Dicke model of 10 qubits with a direct dipole coupling

N = 10 qubits with Pauli matrices X, Y, Z couple to an untruncated mode through q = a + a† and y = ΣXᵢ/√N. In units of a's quantum,
H = a†a + 0.75ΣZᵢ + 0.2qy − 0.25y².
Enclose the ground energy E over all spin sectors, and ⟨q²⟩.

Bounds and percentage ranges are rounded outwards (lower ends down, upper ends up), and product states' energies are rounded up. Gaps and percentage errors come from the printed numbers.

With |A|² = A†A, a†a = |a − a†|²/4 + q²/4 − 1/2, so the commuting coordinates x = (q, y) have the potential xᵀKx/4, with K = [1, 0.4; 0.4, −1]. The qubits' splitting is Δ = 1.5. If their total spin were an oscillator (Holstein–Primakoff), the squared frequencies would be the eigenvalues of diag(1, 1.5)(K + diag(0, 1.5)), so z² − 1.75z + 0.51 = 0 and z ≈ 0.369, 1.38. The unrounded roots estimate E as (Σ√z − 2.5)/2 − 7.5 ≈ −7.8586. A product state with ⟨X⟩ = 0, and each mode in its best Gaussian state, gives E ≤ −7.7500. Ritz's method on 891 permutation-symmetric states about it gives E ≤ −7.8340, a gain of C ≈ 0.0840.

From below, subtract |A|²/4 for one operator A on each mode and each qubit, as if the ground state were a Gaussian in x.
For a: A = (a − a†) + 0.967q + 0.21y. Its commutator leaves (0.967 − 1)/2 = −0.0165.
For a qubit: A = −icY + 1.286(X − y/√10) + (0.251q + 0.78y)/√10. Its own X has the weight 1.286 + (0.78 − 1.286)/10 = 1.2354, so c = 1.5/1.2354 ≈ 1.21418 makes the commutator supply 0.75Z. In the sum over the group, Σ(X − y/√N)² = N − y² and its cross terms cancel, so the group costs 10(c² + 1.286²)/4 ≤ 7.8201.
Let W's rows be the linear forms in x that end each A. What is left of K is
K + diag(0, 1.286²) − WᵀW = [0.00191, 0.00115; 0.00115, 0.001296].
That is positive semidefinite, with the nonzero pivots 0.0019, 6.0e-4, so E ≥ −0.0165 − 7.8201 = −7.8366.

With more digits, and with parts of W left out:
restriction | lower bound | gap/C | time
no x in the mode's A (adiabatic) | −8.303 | 5.6 | 10 ms
W diagonal | −8.083 | 3.0 | 10 ms
no q in the qubits' A | −7.867 | 0.39 | 10 ms
no y in the mode's A | −7.869 | 0.42 | 10 ms
no restriction | −7.8358 | 0.021 | 10 ms
The oscillator estimate is too low by 27% to 30% of C.

Re-optimized squares give H + 0.05q² ≥ −7.7834 and H − 0.05q² ≥ −7.8954. Subtracting E ≤ −7.834 and dividing shows 1.012 ≤ ⟨q²⟩ ≤ 1.228 in the ground state, where a's vacuum has 1.

With one thing changed, and C taken afresh in each row:
change | product state's ⟨X⟩ | its energy | oscillator estimate | E | gap/C
mode–qubit couplings × 0.25 | 0 | −7.75000 | −7.81932 | [−7.80450, −7.80387] | 0.012
× 0.5 | 0 | −7.75000 | −7.82651 | [−7.81040, −7.80963] | 0.013
× 0.75 | 0 | −7.7500 | −7.8392 | [−7.8207, −7.8195] | 0.017
× 1.5 | 0 | −7.7500 | −7.9335 | [−7.8860, −7.8810] | 0.038
× 2 | 0.226 | −7.752 | unstable | [−7.987, −7.966] | 0.098
each N × 4 | 0 | −30.25000 | −30.35861 | [−30.35171, −30.35072] | 0.0098
each N × 20 | 0 | −150.25000 | −150.35861 | [−150.35715, −150.35686] | 0.0027